Lehmann's bounds on two ¹A₁ levels of BeH₆⁸⁺ (centred octahedron, R = 1 bohr)

Two electrons move in the continuum around fixed nuclei: Be and H(2) are the poles of a regular octahedron and H(3), H(4), H(5) and H(6) go round its equator, all at a distance R from H(1) at its centre, where R = 1. In atomic units Ĥ = h₁ + h₂ + 1/r₁₂, with h = −∇²/2 − 1/r_H(1) − 4/r_Be − 1/r_H(2) − 1/r_H(3) − 1/r_H(4) − 1/r_H(5) − 1/r_H(6). Energies omit the nuclear repulsion, 5·1/1 + 4/1 + 8·1/1.4142 + 4·4/1.4142 + 2·1/2 + 4/2 ≈ 28.971. The point group is C4v, with H(1) at (0, 0, −0.30), Be at (0, 0, 0.70), H(2) at (0, 0, −1.30) and H(3) at (1.00, 0, −0.30) and the others placed by symmetry. In the sector ¹A₁ (totally symmetric), the levels are E₀ ≤ E₁ ≤ …, with each multiplet counted once. Enclose the lowest few together.

Energy bounds are rounded outwards (lower ones and ρ down, upper ones up), and certified gaps are rounded up. The height above E₀ and its percentage come from the printed bounds.

The states of h below −4 are counted by the eigenvalues above 1 of its Birman–Schwinger kernel. Expanding that in 1428 Sturmians, with a bound on the rest, shows that eigenvalue number 12 is at most 0.946, so there are only 11: 5×a₁ + 2×e + b₁ + b₂. Gaussian orbitals |i⟩ approximate those, and 2×e + 4×a₁ + b₁ + b₂ more, marked °, allow for correlation. Bounds on their residuals prove h ≥ Σ eᵢ|i⟩⟨i| − 4(1 − P), where P projects on all 21. These are the main ones used below, with their radius about the centre of charge, their mean inverse distance from each kind of centre (which shows where they sit) and their e:

orbital | √⟨r²⟩ | ⟨1/r_H(1)⟩ | ⟨1/r_Be⟩ | ⟨1/r_H(2)⟩ | ⟨1/r_H(3)⟩ | e
1a₁ | 0.783 | 1.07 | 3.92 | 0.52 | 0.73 | −12.402
2a₁ | 0.865 | 1.82 | 1.16 | 0.93 | 0.97 | −8.090
3a₁ | 1.34 | 1.04 | 0.88 | 1.40 | 0.74 | −5.382
4a₁ | 1.5 | 0.86 | 1.04 | 0.50 | 0.66 | −5.249
5a₁ | 1.7 | 0.91 | 0.86 | 0.56 | 0.63 | −4.254
6a₁° | 1.1 | 1.12 | 1.76 | 1.13 | 0.84 | −3.190

Without repulsion a configuration has its bare energy, the sum of its e. A state with an electron outside P is only known to lie above −12.402 − 4 = −16.402, a ceiling on every bound from these orbitals. Bazley's projection restores part of the repulsion: by Cauchy–Schwarz, 1/r₁₂ is at least the operator that is (Q r₁₂ Q)⁻¹ on a set Q of configurations and 0 elsewhere, so that replacement lowers every level.

Alone in Q, a configuration is lifted by 1/⟨r₁₂⟩, which is less than its true ⟨1/r₁₂⟩, while the others stay at their bare energies. The lowest few are:

sector | configuration | bare | ⟨r₁₂⟩ | bare + 1/⟨r₁₂⟩ | ⟨1/r₁₂⟩
¹A₁ | (1a₁)² | −12.402 − 12.402 = −24.804 | 0.5618 | −23.02 | 2.45
¹A₁ | 1a₁ 2a₁ | −12.402 − 8.090 = −20.492 | 1.161 | −19.63 | 1.17
¹A₁ | 1a₁ 3a₁ | −12.402 − 5.382 = −17.784 | 1.649 | −17.18 | 0.882
¹A₁ | 1a₁ 4a₁ | −12.402 − 5.249 = −17.651 | 1.321 | −16.89 | 1.02
¹A₁ | 1a₁ 5a₁ | −12.402 − 4.254 = −16.656 | 1.647 | −16.05 | 0.822
¹A₁ | (2a₁)² | −8.090 − 8.090 = −16.180 | 1.074 | −15.25 | 1.22
¹A₁ | 1a₁ 6a₁° | −12.402 − 3.190 = −15.592 | 1.163 | −14.73 | 1.52

That projection supplies a ρ ≤ Eₙ. Take the lowest n Ritz functions ψ of K correlated Gaussians, with upper bounds λ and residuals r = (Ĥ − λ)ψ. If their matrix of (Ĥ − x)(Ĥ − ρ) has k negative eigenvalues, then at least k levels lie between x and ρ, so Eₙ₋ₖ > x. That is Lehmann's bound. Even with half its kinetic energy, h is certified to stay above −24. So with T the electrons' kinetic energy and any s > 0, Ĥ + c ≥ (T + s)/2 for c = 48 + s/2. Dividing the product by Ĥ + c gives a weighted bound, in which (ρ + c)μ takes the place of ‖r‖² when x is near λ, for a certified μ ≥ 2⟨r|(T + s)⁻¹|r⟩. For comparison, "one by one" estimates the gap from applying that to single functions from the top down, each taking as its ρ the better of the result for the level above and Bazley's bound on it.

¹A₁ has 9·10/2 (a₁⊗a₁) + 4·5/2 (e⊗e) + 2·3/2 (b₁⊗b₁) + 2·3/2 (b₂⊗b₂) = 61 configurations. With Q made from the lowest orbitals:

orbitals | size of Q | E₀ ≥ | E₁ ≥ | E₂ ≥
1 | 1 | −23.025 | −20.492 | −17.784
2 | 3 | −22.978 | −19.583 | −17.784
4 | 4 | −22.974 | −19.578 | −17.784
5 | 7 | −22.962 | −19.530 | −17.651
8 | 13 | −22.930 | −19.523 | −17.113
11 | 20 | −22.911 | −19.512 | −17.113
16 | 44 | −22.856 | −19.460 | −17.015
21 | 61 | −22.743 | −19.441 | −17.009

Take n = 2, ρ = −17.009, s = 10 and c = 53. In brackets is each Ritz value's gap to its weighted lower bound, with both rounded outwards:

K | λ₀ | λ₁ | seconds
4 | −22.209 (6.192) | −18.975 (7.013) | 0.5
8 | −22.441 (1.213) | −19.240 (3.229) | 1.4
16 | −22.510 (0.267) | −19.335 (0.957) | 3.5
32 | −22.523 (0.071) | −19.363 (0.209) | 12
64 | −22.5273 (0.0078) | −19.368 (0.031) | 39
128 | −22.52777 (0.00072) | −19.3695 (0.0032) | 160

At K = 128, the certified gaps compare with the estimates from the matrix's diagonal alone:

level | ‖r‖²/(ρ − λ) | unweighted gap | μ(ρ + c)/(ρ − λ) | weighted gap | one by one
E₀ | 3.93/5.51877 ≈ 0.71 | 0.74 | 0.000109·35.991/5.51877 ≈ 0.00071 | 0.00072 | 0.0012
E₁ | 2.68/2.3605 ≈ 1.1 | 1.2 | 0.000205·35.991/2.3605 ≈ 0.0031 | 0.0032 | 0.0031

level | leading configurations (uncertified) | best enclosure | height above E₀
E₀ | (1a₁)² 97% | [−22.52849, −22.52777] | —
E₁ | 1a₁ 2a₁ 95% | [−19.3727, −19.3695] | [3.15507, 3.15899] (±0.062%)